A lower bound worked in full for H₃SiCO, (3e, 3o)

The model geometry is Cs, with these bond lengths in Å: C–O 1.17; Si–C 1.93; Si–H1 1.49; Si–H2, Si–H3 1.49. Angles: O–C–Si 135°, H1–Si–C 118°, H2–Si–C 104°. Dihedrals: H2–Si–C–O −122°, H1–Si–C–O 0°. H is the Coulomb Hamiltonian of 3 electrons in the 3 natural orbitals of a ²A′ CASSCF/def2-SVP solution, with 14 inner orbitals (12 a′, 2 a″) kept full.

Orbitals (Cs labels; main atomic weights):
1 (a″): π(C–O); O 2p 66%, C 2p 33%
2 (a′): π*(C–O); C 2p 57%, O 2p 19%
3 (a″): π*(C–O); C 2p 63%, O 2p 32%

With E_pq = Σ_σ a†_pσ a_qσ, and leaving out the constant energy of the nuclei and inner orbitals, H = Σ h_pq E_pq + ½ Σ (pq|rs)(E_pq E_rs − δ_qr E_ps). The integrals below, rounded to whole millihartrees (mEh), define this finite model, whose lower bounds say nothing about the continuum. Those not related to them by permutation symmetry are zero.
h₁₁ = −1572, h₂₂ = −1143, h₃₃ = −1120, h₁₃ = 113
(11|11) = 598, (22|22) = 467, (33|33) = 585, (11|22) = 410, (11|33) = 568, (22|33) = 444
(12|12) = 12, (13|13) = 177, (23|23) = 22
(11|13) = −118, (12|23) = 7, (13|22) = 20, (13|33) = −68

Enclose its lowest doublet energy E by a trial state and a certificate short enough to check.

Energy bounds are rounded outwards (lower ones down, upper ones up), and floors on eigenvalues and the certificate's constant are rounded down. Gaps come from the printed energies.

The determinant Φ with occupations |210⟩ has E₀ = 2h₁₁ + h₂₂ + (11|11) + 2(11|22) − (12|12) = −2881. These orthogonal functions have its spin:
E₃₁²Φ/2, with coupling to Φ (13|13) = 177, lies −2h₁₁ + 2h₃₃ − (11|11) + (33|33) − 2(11|22) + 2(22|33) + (12|12) − (23|23) = 949 above it
On Φ and these, H − E₀ has the lower triangle [0; 177, 949]. The coefficients 1, −0.18 give E ≤ −2881 − 32.9724/1.0324 ≤ −2912.93. Full CI, which is numerically exact, gives E ≤ −2913.229, so the correlation energy E₀ − E is 32.229 mEh.

On 3 electrons, H is a sum over pairs of K = (h + h′)/2 + v, where h and h′ act on the pair's two electrons and v is their repulsion. A doublet has on average 1.5 singlet and 1.5 triplet pairs. Each costs at least K's lowest eigenvalue for its spin (the D condition). The normalized pair 11 has 2×(−1572)/2 + 598 = −974.0, and 12 has (−1572 − 1143)/2 + 410 ± 12. Here are K's blocks, as rounded lower triangles, each with a floor on its eigenvalues that was proved by exact elimination.
Singlet 11, 13, 22, 33: [−974.0; −87.0, −601.0; 12.0, 9.9, −676.0; 177.0, −16.3, 22.0, −535.0] ≥ −1049.8
Singlet 12, 23: [−935.5; 83.5, −665.5] ≥ −959.3
Triplet 12, 23: [−959.5; −69.5, −709.5] ≥ −977.6
Triplet 13: −955.0
So E ≥ −1.5×1049.8 − 1.5×977.6 = −3041.1, a gap of 397% of the correlation energy.

Holes give the Q condition. The full shell has the Fock elements F₁₁ = −1572 + 598 + 2×410 − 12 + 2×568 − 177 = 793, F₂₂ = −1143 + 467 + 2×410 − 12 + 2×444 − 22 = 998, F₃₃ = −1120 + 585 + 2×568 − 177 + 2×444 − 22 = 1290 and F₁₃ = −40, and the energy tr(h + F) = −754. Its 3 holes have −F for h and the same repulsion, and form 1.5 singlet and 1.5 triplet pairs.
Singlet 11, 13, 22, 33: [−195.0; −138.6, −296.5; 12.0, 9.9, −531.0; 177.0, −67.9, 22.0, −705.0] ≥ −763.2
Singlet 12, 23: [−473.5; 47.0, −678.0] ≥ −688.3
Triplet 12, 23: [−497.5; −33.0, −722.0] ≥ −726.8
Triplet 13: −650.5
So E ≥ −754 − 1.5×763.2 − 1.5×726.8 = −2989.0, a gap of 235%.

Subtracting squares first does better. Let γ_pq = ⟨E_pq⟩ and Γ_pq,rs = Σ_στ ⟨a†_pσ a†_qτ a_sτ a_rσ⟩ = Γ_qp,sr = Γ_rs,pq in a real state, so that ⟨H⟩ = Σ h_pq γ_pq + ½ Σ (pr|qs) Γ_pq,rs. ‖B‖² is ⟨B†B⟩ summed over any spin components, P†_pq = a†_p↑a†_q↓ + a†_q↑a†_p↓ (one term if p = q), and σ_pq = a†_p σ a_q with Pauli's matrices.
s₁ = ‖P†₁₃ − 0.62P†₁₁ − 0.11P†₃₃‖² = 2.3965 − 1.3844γ₁₁ − 1.0121γ₃₃ + 1.46γ₁₃ + 0.1922Γ₁₁,₁₁ + Γ₁₃,₁₃ + Γ₁₃,₃₁ + 0.00605Γ₃₃,₃₃ − 1.24Γ₁₁,₁₃ + 0.0682Γ₁₁,₃₃ − 0.22Γ₁₃,₃₃
s₂ = ‖σ₁₃ − 0.18σ₃₁ − 0.03σ₂₂‖² = 0.0972γ₁₁ + 0.0027γ₂₂ + 3γ₃₃ − 2.0648Γ₁₃,₁₃ − 1.0324Γ₁₃,₃₁ − 0.0027Γ₂₂,₂₂ + 1.08Γ₁₁,₃₃ + 0.0984Γ₁₂,₂₃ + 0.0492Γ₁₂,₃₂
s₃ = ‖P†₂₂ + 0.25P†₁₁‖² = 1.0625 − 0.0625γ₁₁ − γ₂₂ + 0.03125Γ₁₁,₁₁ + 0.5Γ₂₂,₂₂ + 0.25Γ₁₁,₂₂
s₄ = ‖P†₁₁ + 0.64P†₁₃ + 0.18P†₃₃‖² = 1.8516 − 1.4096γ₁₁ − 0.442γ₃₃ − 1.5104γ₁₃ + 0.5Γ₁₁,₁₁ + 0.4096Γ₁₃,₁₃ + 0.4096Γ₁₃,₃₁ + 0.0162Γ₃₃,₃₃ + 1.28Γ₁₁,₁₃ + 0.18Γ₁₁,₃₃ + 0.2304Γ₁₃,₃₃

In ⟨H⟩ − 239.5s₁ − 127.2s₂ − 25.2s₃ − 39.6s₄, these coefficients change:
constant: −2.3965×239.5 − 1.0625×25.2 − 1.8516×39.6 ≥ −674.07
γ₁₁: −1572 + 1.3844×239.5 − 0.0972×127.2 + 0.0625×25.2 + 1.4096×39.6 ≈ −1195.4
γ₂₂: −1143 − 0.0027×127.2 + 25.2 ≈ −1118.14
γ₃₃: −1120 + 1.0121×239.5 − 3×127.2 + 0.442×39.6 ≈ −1241.7
γ₁₃: 226 − 1.46×239.5 + 1.5104×39.6 ≈ −63.86
Γ₁₁,₁₁: 299 − 0.1922×239.5 − 0.03125×25.2 − 0.5×39.6 ≈ 232.38
Γ₁₃,₁₃: 568 − 239.5 + 2.0648×127.2 − 0.4096×39.6 ≈ 574.92
Γ₁₃,₃₁: 177 − 239.5 + 1.0324×127.2 − 0.4096×39.6 ≈ 52.6
Γ₂₂,₂₂: 233.5 + 0.0027×127.2 − 0.5×25.2 ≈ 221.24
Γ₃₃,₃₃: 292.5 − 0.00605×239.5 − 0.0162×39.6 ≈ 290.41
Γ₁₁,₁₃: −236 + 1.24×239.5 − 1.28×39.6 ≈ 10.29
Γ₁₁,₂₂: 12 − 0.25×25.2 = 5.7
Γ₁₁,₃₃: 177 − 0.0682×239.5 − 1.08×127.2 − 0.18×39.6 ≈ 16.16
Γ₁₂,₂₃: 14 − 0.0984×127.2 ≈ 1.48
Γ₁₂,₃₂: 40 − 0.0492×127.2 ≈ 33.74
Γ₁₃,₃₃: −136 + 0.22×239.5 − 0.2304×39.6 ≈ −92.43
Sharing each, unrounded, among its equal moments gives new integrals, and a new K.
Singlet 11, 13, 22, 33: [−730.64; −15.30, −591.03; 5.70, 9.90, −675.66; 16.16, −87.94, 22.00, −660.88] ≥ −734.92
Singlet 12, 23: [−734.77; 1.65, −713.92] ≥ −734.91
Triplet 12, 23: [−758.77; −0.16, −757.92] ≥ −758.81
Triplet 13: at least −696.24
So E ≥ −674.07 − 1.5×734.92 − 1.5×758.81 ≥ −2914.67, a gap of 4.5%, and with the short trial state −2914.67 ≤ E ≤ −2912.93.

What each square buys, with the weights optimized afresh each time:
square | E ≥ with those up to it | E ≥ with all but it
s₁ | −2957.0 | −3031.5
s₂ | −2920.9 | −2950.9
s₃ | −2917.5 | −2920.6
s₄ | −2914.7 | −2917.5

A semidefinite program over all squares of aa, a†a† and a†a (DQG) certifies −2913.400 (a gap of 0.53%, in 0.01 s). Adding T1 and T2′, the sums of two squares of cubic operators whose three-electron terms cancel, gives −2913.230 (exact but for rounding).